Klein–Gordon levels of a pion bound to a hollow Ba nucleus, from both sides

In the continuum in three dimensions (ħ = c = 1, unit mass), (E − V)²ψ = (1 − ∇²)ψ with V = −0.409/3.4 for r < 3.4 and −0.409/r beyond. This models a fixed nucleus with Z = 56, with rounded parameters and no other forces, and mc² is taken as 139.6 MeV. Bound the lowest positive E for ℓ = 0, ℓ = 1 and ℓ = 2. Errors are relative to the binding energy 1 − E.

Bounds are rounded outwards (lower ones down, upper ones up). Errors come from the printed numbers.

In each sector, and for any φ(r), completing a square gives 1 − ∇² ≥ M = 1 + φ′ + (2ℓ + 2)φ/r − φ². A solution needs (E − V)² ≥ M somewhere, and V ≤ 0, so E ≥ inf L with L = V + √M. From above, a trial energy E < 1 is at or above the level once ⟨(E − V)²⟩ ≥ 1 + ⟨p²⟩ in some state, so any reduced radial function u gives E ≤ ⟨V⟩ + √(1 + ⟨p²⟩ − ⟨V²⟩ + ⟨V⟩²). From a simple start, and with coefficients from convex optimization, each step adds the term that does best and can be rounded and proved in interval arithmetic, with near ties going to the shorter formula. A few of the others, picked by rank, are compared with it, using unrounded and uncertified optima. The tables give L at a few radii, the lower bound's error, and the time to round and prove it. Errors are measured from the middle of a validated node count's interval.

Take ℓ = 0. As V ≥ −0.409/r, N = ½ + √(0.25 − 0.167281) ≈ 0.787609 gives E ≥ N/√(N² + 0.167281) ≥ 0.8874 (116%).
1. With φ = 0.3, M = 0.6/r + 0.91 and L ≥ 0.922, tightest at r ≈ 3.4.
2. Adding r/(100 + r²) removes 65% of the error. That gain would be 96% as large with r e^(−0.1r) and 30% with e^(−0.1r). The constant drops out. With φ = 6.4r/(100 + r²), M = 1 + 19.2/(100 + r²) − 53.76r²/(100 + r²)² and L ≥ 0.939, tightest at r ≈ 3.4 and 11.
A node count gives 0.9479750 < E < 0.9479751.
step | L(1) | L(3) | L(5.3) | L(8.7) | L(10) | error | time
1 | 1.1085 | 0.9333 | 0.9344 | 0.9424 | 0.9440 | 50% | 20 ms
2 | 0.9682 | 0.9453 | 0.9514 | 0.9417 | 0.9397 | 17% | 50 ms
u = r e^(−0.23r) has ⟨p²⟩ = 0.0529, ⟨V⟩ ≈ −0.07543 and ⟨V²⟩ ≈ 0.00671, so the root is about 1.02561 and E ≤ 0.9502 (4.3%). u = r e^(−0.357√(r² + 36)) has ⟨p²⟩ ≈ 0.0565331, ⟨V⟩ ≈ −0.0794179 and ⟨V²⟩ ≈ 0.0071461, so the root is about 1.0274698 and E ≤ 0.948052 (0.15%). The Schrödinger level, near 0.948775 with its rest mass, is too high by about 1.5%.

Take ℓ = 1. As V ≥ −0.409/r, N = ½ + √(2.25 − 0.167281) ≈ 1.94316 gives E ≥ N/√(N² + 0.167281) ≥ 0.97855 (2.7%).
1. With φ = 0.212, M = 0.848/r + 0.955056 and L ≥ 0.9771, tightest at r ≈ 3.4 and ∞.
2. Adding r/(4 + r²) removes 72% of the error. That gain would be 99% as large with r/(0.5 + r). With φ = 0.205 + 0.063r/(4 + r²), M = 0.82/r + 0.957975 + 0.315/(4 + r²) − 0.02583r/(4 + r²) − 0.129969r²/(4 + r²)² and L ≥ 0.97856, tightest at r ≈ 3.4 and 8.8.
A node count gives 0.97911764 < E < 0.97911765.
step | L(3) | L(6.8) | L(11) | L(18) | L(30) | error | time
1 | 0.9922 | 0.9790 | 0.9788 | 0.9784 | 0.9780 | 9.7% | 20 ms
2 | 0.99445 | 0.97858 | 0.97857 | 0.97862 | 0.97867 | 2.7% | 70 ms
u = r² e^(−0.2r) has ⟨p²⟩ = 1/25 = 0.04, ⟨V⟩ ≈ −0.0404146 and ⟨V²⟩ ≈ 0.0020647, so the root is about 1.0195924 and E ≤ 0.979178 (0.29%). u = r² e^(−0.208√(r² + 6.25)) has ⟨p²⟩ ≈ 0.04034075, ⟨V⟩ ≈ −0.04064281 and ⟨V²⟩ ≈ 0.00206365, so the root is about 1.01976906 and E ≤ 0.9791263 (0.041%).

Take ℓ = 2. As V ≥ −0.409/r, N = ½ + √(6.25 − 0.167281) ≈ 2.96632 gives E ≥ N/√(N² + 0.167281) ≥ 0.9906277 (0.016%).
1. With φ = 0.1432, M = 0.8592/r + 0.97949376 and L ≥ 0.98969, tightest at r ≈ 3.4 and ∞.
2. Adding r/(1 + r²) removes 99.7% of the error. That gain would be 99.6% as large with 1/(1 + r). With φ = 0.13654 + 0.0355r/(1 + r²), M = 0.81924/r + 0.9813568284 + 0.2485/(1 + r²) − 0.00969434r/(1 + r²) − 0.07226025r²/(1 + r²)² and L ≥ 0.990626, tightest at r ≈ 23.
3. Adding r/(4 + r²) removes 53% of the error. That gain would be 94% as large with e^(−0.5r). With φ = 0.136589 + 0.046r/(1 + r²) − 0.0123r/(4 + r²), φ′ + 6φ/r = 0.819534/r + 0.046(7 + 5r²)/(1 + r²)² − 0.0123(28 + 5r²)/(4 + r²)² and L ≥ 0.9906277, tightest at r ≈ 24.
A node count gives 0.990629236 < E < 0.990629237.
step | L(8) | L(16) | L(24) | L(35) | L(50) | error | time
1 | 0.99142 | 0.99090 | 0.99058 | 0.99033 | 0.99016 | 10% | 20 ms
2 | 0.9906510 | 0.9906278 | 0.9906261 | 0.9906270 | 0.9906284 | 0.035% | 0.1 s
3 | 0.9906287 | 0.9906278 | 0.9906277 | 0.9906278 | 0.9906278 | 0.016% | 0.2 s
u = r³ e^(−0.14r) has ⟨p²⟩ = 0.0196, ⟨V⟩ ≈ −0.01908527 and ⟨V²⟩ ≈ 0.00043675, so the root is about 1.00971654 and E ≤ 0.9906313 (0.022%). u = r^2.98 e^(−0.137r) has ⟨p²⟩ ≈ 0.019021949, ⟨V⟩ ≈ −0.018801688 and ⟨V²⟩ ≈ 0.000424441, so the root is about 1.009431034 and E ≤ 0.99062935 (0.0012%).

Without the node counts, the best bounds above put the steps from one of these levels to the next between 4.2 and 5.7 MeV, and between 1.605 and 1.685 MeV.